Kerr modes with pair hopping on a pentagon

The a are boson annihilation operators, with no limit on the numbers n = a†a. Enclose the lowest eigenvalue E₀ of
  (a) H = 4a₁†a₁ + 4a₂†a₂ + 4a₃†a₃ + 4a₄†a₄ + 4a₅†a₅ + 4a₁†²a₁² + 4a₂†²a₂² + 4a₃†²a₃² + 4a₄†²a₄² + 4a₅†²a₅² − (3a₁ + 3a₂ + 3a₃ + 3a₄ + 3a₅ + a₂†²a₁² + a₅†²a₁² + a₃†²a₂² + a₄†²a₃² + a₅†²a₄² + h.c.)
  (b) H = a₁†a₁ + a₂†a₂ + a₃†a₃ + a₄†a₄ + a₅†a₅ + 5a₁†²a₁² + 5a₂†²a₂² + 5a₃†²a₃² + 5a₄†²a₄² + 5a₅†²a₅² − (12a₁ + 12a₂ + 12a₃ + 12a₄ + 12a₅ + 2a₂†²a₁² + 2a₅†²a₁² + 2a₃†²a₂² + 2a₄†²a₃² + 2a₅†²a₄² + h.c.)
  (c) H = −8a₁†a₁ − 8a₂†a₂ − 8a₃†a₃ − 8a₄†a₄ − 8a₅†a₅ + 3a₁†²a₁² + 3a₂†²a₂² + 3a₃†²a₃² + 3a₄†²a₄² + 3a₅†²a₅² − (12a₁ + 12a₂ + 12a₃ + 12a₄ + 12a₅ + a₂†²a₁² + a₅†²a₁² + a₃†²a₂² + a₄†²a₃² + a₅†²a₄² + h.c.)

(a) With |A|² = A†A, put each term that changes the n's into a square:
  |a₁² − a₂²|² = a₁†²a₁² + a₂†²a₂² − (a₂†²a₁² + h.c.)
  |a₁² − a₅²|² = a₁†²a₁² + a₅†²a₅² − (a₅†²a₁² + h.c.)
  |a₂² − a₃²|² = a₂†²a₂² + a₃†²a₃² − (a₃†²a₂² + h.c.)
  |a₃² − a₄²|² = a₃†²a₃² + a₄†²a₄² − (a₄†²a₃² + h.c.)
  |a₄² − a₅²|² = a₄†²a₄² + a₅†²a₅² − (a₅†²a₄² + h.c.)
  (1/4)|−3 + 4a₁|² = 9/4 + 4a₁†a₁ − (3a₁ + h.c.)
  (1/4)|−3 + 4a₂|² = 9/4 + 4a₂†a₂ − (3a₂ + h.c.)
  (1/4)|−3 + 4a₃|² = 9/4 + 4a₃†a₃ − (3a₃ + h.c.)
  (1/4)|−3 + 4a₄|² = 9/4 + 4a₄†a₄ − (3a₄ + h.c.)
  (1/4)|−3 + 4a₅|² = 9/4 + 4a₅†a₅ − (3a₅ + h.c.)
Since a†²a² = n(n − 1), what is left is −45/4 and a function of each whole number n:
  2n₁(n₁ − 1) ≥ 0, at n₁ = 0
  2n₂(n₂ − 1) ≥ 0, at n₂ = 0
  2n₃(n₃ − 1) ≥ 0, at n₃ = 0
  2n₄(n₄ − 1) ≥ 0, at n₄ = 0
  2n₅(n₅ − 1) ≥ 0, at n₅ = 0
The squares are nonnegative, so adding all this gives E₀ ≥ −45/4 = −11.25.

For an upper bound, take coherent states with α = (0.6, 0.6, 0.6, 0.6, 0.6), which replace each a and a† by its α. Then ⟨H⟩ = 4·0.36 + 4·0.36 + 4·0.36 + 4·0.36 + 4·0.36 + 4·0.1296 + 4·0.1296 + 4·0.1296 + 4·0.1296 + 4·0.1296 − 6·0.6 − 6·0.6 − 6·0.6 − 6·0.6 − 6·0.6 − 2·0.1296 − 2·0.1296 − 2·0.1296 − 2·0.1296 − 2·0.1296 = −9.504.

Hence −11.25 ≤ E₀ ≤ −9.504, a gap of 18% of the trial energy's depth below the vacuum (at 0).

(b) Take
  2|a₁² − a₂²|² = 2a₁†²a₁² + 2a₂†²a₂² − (2a₂†²a₁² + h.c.)
  2|a₁² − a₅²|² = 2a₁†²a₁² + 2a₅†²a₅² − (2a₅†²a₁² + h.c.)
  2|a₂² − a₃²|² = 2a₂†²a₂² + 2a₃†²a₃² − (2a₃†²a₂² + h.c.)
  2|a₃² − a₄²|² = 2a₃†²a₃² + 2a₄†²a₄² − (2a₄†²a₃² + h.c.)
  2|a₄² − a₅²|² = 2a₄†²a₄² + 2a₅†²a₅² − (2a₅†²a₄² + h.c.)
  6|−2 + a₁|² = 24 + 6a₁†a₁ − (12a₁ + h.c.)
  6|−2 + a₂|² = 24 + 6a₂†a₂ − (12a₂ + h.c.)
  6|−2 + a₃|² = 24 + 6a₃†a₃ − (12a₃ + h.c.)
  6|−2 + a₄|² = 24 + 6a₄†a₄ − (12a₄ + h.c.)
  6|−2 + a₅|² = 24 + 6a₅†a₅ − (12a₅ + h.c.)
What is left is −120 and
  n₁(n₁ − 1) − 5n₁ ≥ −9, at n₁ = 3
  n₂(n₂ − 1) − 5n₂ ≥ −9, at n₂ = 3
  n₃(n₃ − 1) − 5n₃ ≥ −9, at n₃ = 3
  n₄(n₄ − 1) − 5n₄ ≥ −9, at n₄ = 3
  n₅(n₅ − 1) − 5n₅ ≥ −9, at n₅ = 3
So E₀ ≥ −165.

For an upper bound, take coherent states with α = (1.8, 1.8, 1.8, 1.8, 1.8). Then ⟨H⟩ = 3.24 + 3.24 + 3.24 + 3.24 + 3.24 + 5·10.4976 + 5·10.4976 + 5·10.4976 + 5·10.4976 + 5·10.4976 − 24·1.8 − 24·1.8 − 24·1.8 − 24·1.8 − 24·1.8 − 4·10.4976 − 4·10.4976 − 4·10.4976 − 4·10.4976 − 4·10.4976 = −147.312.

Hence −165 ≤ E₀ ≤ −147.312, a gap of 12% of the trial energy's depth below the vacuum (at 0).

(c) Take
  |a₁² − a₂²|² = a₁†²a₁² + a₂†²a₂² − (a₂†²a₁² + h.c.)
  |a₁² − a₅²|² = a₁†²a₁² + a₅†²a₅² − (a₅†²a₁² + h.c.)
  |a₂² − a₃²|² = a₂†²a₂² + a₃†²a₃² − (a₃†²a₂² + h.c.)
  |a₃² − a₄²|² = a₃†²a₃² + a₄†²a₄² − (a₄†²a₃² + h.c.)
  |a₄² − a₅²|² = a₄†²a₄² + a₅†²a₅² − (a₅†²a₄² + h.c.)
  4|−3 + a₁|² = 36 + 4a₁†a₁ − (12a₁ + h.c.)
  4|−3 + a₂|² = 36 + 4a₂†a₂ − (12a₂ + h.c.)
  4|−3 + a₃|² = 36 + 4a₃†a₃ − (12a₃ + h.c.)
  4|−3 + a₄|² = 36 + 4a₄†a₄ − (12a₄ + h.c.)
  4|−3 + a₅|² = 36 + 4a₅†a₅ − (12a₅ + h.c.)
What is left is −180 and
  n₁(n₁ − 1) − 12n₁ ≥ −42, at n₁ = 6
  n₂(n₂ − 1) − 12n₂ ≥ −42, at n₂ = 6
  n₃(n₃ − 1) − 12n₃ ≥ −42, at n₃ = 6
  n₄(n₄ − 1) − 12n₄ ≥ −42, at n₄ = 6
  n₅(n₅ − 1) − 12n₅ ≥ −42, at n₅ = 6
So E₀ ≥ −390.

For an upper bound, take coherent states with α = (2.5, 2.5, 2.5, 2.5, 2.5). Then ⟨H⟩ = −8·6.25 − 8·6.25 − 8·6.25 − 8·6.25 − 8·6.25 + 3·39.0625 + 3·39.0625 + 3·39.0625 + 3·39.0625 + 3·39.0625 − 24·2.5 − 24·2.5 − 24·2.5 − 24·2.5 − 24·2.5 − 2·39.0625 − 2·39.0625 − 2·39.0625 − 2·39.0625 − 2·39.0625 = −354.6875.

Hence −390 ≤ E₀ ≤ −354.6875, a gap of 10% of the trial energy's depth below the vacuum (at 0).